Three lower bounds compared for a Hulthén potential with exponential terms

(a) A particle in three dimensions has H = −∇² + V with V = −6/(e^r − 1) + e^(−r) + 6e^(−2r) (ħ²/2m = 1). E₀ is its lowest energy. Bound E₀ by a solvable potential, by a factorization and by Temple's inequality.
(b) As in (a), with V = −10/(e^r − 1) + e^(−r) + 6e^(−2r).

Bounds are rounded outwards (lower ones down, upper ones up), and energy variances are rounded up. Gaps, percentages and ratios of misses come from the rounded numbers as printed.

(a) The ground state has no node, so work among s states. On u = rψ, with u(0) = 0, H acts as −u″ + Vu. Put z = 1 − e^(−r) ∈ (0, 1), so that z′ = 1 − z and V = −6/z + 13 − 13z + 6z².

The Hulthén potential V₀ = −6/z has levels eₙ = −(6 + (n + 1)²)²/(2n + 2)² while (n + 1)² < 6, and a continuum from −6. Since
  V − V₀ − 6 = 7 − 13z + 6z² = (1 − z)(7 − 6z) ≥ 0
min–max gives E₀ ≥ −49/4 + 6 = −25/4.

For real W(r), integrating ‖u′ + Wu‖² by parts gives H = A†A + U, with A = d/dr + W and U = V + W′ − W² (it is enough to treat u that vanish near r = 0). As A†A ≥ 0, E₀ ≥ inf U, and a number lies under U if the difference can be written with no negative term. With W = a/z + b, U = −(a² + a)/z² + (−2ab + a − 6)/z + 13 − b² − 13z + 6z², and inf U is largest near a = −0.894 and b = 2.94. For W = 35/12 − 5/(6z),
  W′ = 5/(6z²) − 5/(6z) and W² = 25/(36z²) − 175/(36z) + 1225/144
  U = 5/(36z²) − 71/(36z) + 647/144 − 13z + 6z²
  z²(U + 22/5) = 5/36 − 71z/36 + 6403z²/720 − 13z³ + 6z⁴ = 6(z² − 13z/12 + 3/20)² + (2/63)(z − 7/20)² + 11z²/560 ≥ 0
so E₀ ≥ −22/5 = −4.4.

Let E₁ be the bottom of the rest of the spectrum in this sector. With the same comparison to V₀ = −6/z, min–max gives E₁ ≥ −25/4 + 6 = −1/4. If E₁ ≥ ρ, then (H − E₀)(H − ρ) ≥ 0, so a state of mean energy η < ρ and variance σ² gives Temple's bounds η − σ²/(ρ − η) ≤ E₀ ≤ η.

For u = (1 − z/3)φ with φ = z e^(−2r), (H + 3)u = (−1/(3z) + 13/3 − 13z + 31z²/3 − 2z³)φ. Averaging over the normalized φ², ⟨zⁿ⁺¹⟩/⟨zⁿ⟩ = (n + 3)/(n + 7), so ⟨1/z²⟩ = 15, ⟨1/z⟩ = 3, ⟨z⟩ = 3/7, ⟨z²⟩ = 3/14, ⟨z³⟩ = 5/42, ⟨z⁴⟩ = 1/14, ⟨z⁵⟩ = 1/22 and ⟨z⁶⟩ = 1/33. Then
  ‖u‖² = ⟨1 − 2z/3 + z²/9⟩ = 1 − 2/7 + 1/42 = 31/42
  (u, (H + 3)u) = ⟨−1/(3z) + 40/9 − 130z/9 + 44z²/3 − 49z³/9 + 2z⁴/3⟩ = −1 + 40/9 − 130/21 + 22/7 − 35/54 + 1/21 = −11/54
  ‖(H + 3)u‖² = ⟨1/(9z²) − 26/(9z) + 247/9 − 1076z/9 + 2339z²/9 − 286z³ + 1429z⁴/9 − 124z⁵/3 + 4z⁶⟩ = 5/3 − 26/3 + 247/9 − 1076/21 + 2339/42 − 715/21 + 1429/126 − 62/33 + 4/33 = 100/231
so η = −3 + (−11/54)/(31/42) = −914/279 and σ² = (100/231)/(31/42) − (77/279)² < 0.511. Thus E₀ ≥ −914/279 − 0.511/(−1/4 + 914/279) > −3.445.

So −3.445 ≤ E₀ ≤ −3.275, a gap of 5.1% of the binding energy. Numerically (uncertified) E₀ ≈ −3.3078. On the same scale the lower bounds −6.250, −4.400 and −3.445 miss it by 89%, 33% and 4.1%, and the upper by 0.99%. Here Temple's inequality comes 1.0922/0.1372 ≈ 8.0 times closer than the factorization.

(b) Put z = 1 − e^(−r) ∈ (0, 1), so that z′ = 1 − z and V = −10/z + 17 − 13z + 6z².

The Hulthén potential V₀ = −10/z has levels eₙ = −(10 + (n + 1)²)²/(2n + 2)² while (n + 1)² < 10, and a continuum from −10. Since
  V − V₀ − 10 = 7 − 13z + 6z² = (1 − z)(7 − 6z) ≥ 0
min–max gives E₀ ≥ −121/4 + 10 = −81/4.

With W = a/z + b, U = −(a² + a)/z² + (−2ab + a − 10)/z + 17 − b² − 13z + 6z², and inf U is largest near a = −0.952 and b = 5.16. For W = 103/20 − 19/(20z),
  W′ = 19/(20z²) − 19/(20z) and W² = 361/(400z²) − 1957/(200z) + 10609/400
  U = 19/(400z²) − 233/(200z) − 3809/400 − 13z + 6z²
  z²(U + 18) = 19/400 − 233z/200 + 3391z²/400 − 13z³ + 6z⁴ = 6(z² − 13z/12 + 1/12)² + (343/1200)(z − 1/7)² + 3z²/20 ≥ 0
so E₀ ≥ −18.

The Hulthén potential V₀ = −11/z has levels eₙ = −(11 + (n + 1)²)²/(2n + 2)² while (n + 1)² < 11, and a continuum from −11. Since
  z(V − V₀ − 11) = 1 + 6z − 13z² + 6z³ = (1 − z)[z(7 − 6z) + 1] ≥ 0
min–max gives E₁ ≥ −225/16 + 11 = −49/16 > −7/2.

For u = (1 − 2z/5)φ with φ = z e^(−4r), (H + 16)u = (−1/(5z) + 16/5 − 59z/5 + 56z²/5 − 12z³/5)φ. Averaging over the normalized φ², ⟨zⁿ⁺¹⟩/⟨zⁿ⟩ = (n + 3)/(n + 11), so ⟨1/z²⟩ = 45, ⟨1/z⟩ = 5, ⟨z⟩ = 3/11, ⟨z²⟩ = 1/11, ⟨z³⟩ = 5/143, ⟨z⁴⟩ = 15/1001, ⟨z⁵⟩ = 1/143 and ⟨z⁶⟩ = 1/286. Then
  ‖u‖² = ⟨1 − 4z/5 + 4z²/25⟩ = 1 − 12/55 + 4/275 = 219/275
  (u, (H + 16)u) = ⟨−1/(5z) + 82/25 − 327z/25 + 398z²/25 − 172z³/25 + 24z⁴/25⟩ = −1 + 82/25 − 981/275 + 398/275 − 172/715 + 72/5005 = −1656/25025
  ‖(H + 16)u‖² = ⟨1/(25z²) − 32/(25z) + 374/25 − 80z + 5297z²/25 − 6992z³/25 + 4552z⁴/25 − 1344z⁵/25 + 144z⁶/25⟩ = 9/5 − 32/5 + 374/25 − 240/11 + 5297/275 − 6992/715 + 13656/5005 − 1344/3575 + 72/3575 = 9942/25025
so η = −16 + (−1656/25025)/(219/275) = −106840/6643 and σ² = (9942/25025)/(219/275) − (552/6643)² < 0.492. Thus E₀ ≥ −106840/6643 − 0.492/(−7/2 + 106840/6643) > −16.123.

So −16.123 ≤ E₀ ≤ −16.083, a gap of 0.25% of the binding energy. Numerically (uncertified) E₀ ≈ −16.0868. On the same scale the lower bounds −20.250, −18.000 and −16.123 miss it by 26%, 12% and 0.23%, and the upper by 0.024%. Here Temple's inequality comes 1.9132/0.0362 ≈ 53 times closer than the factorization.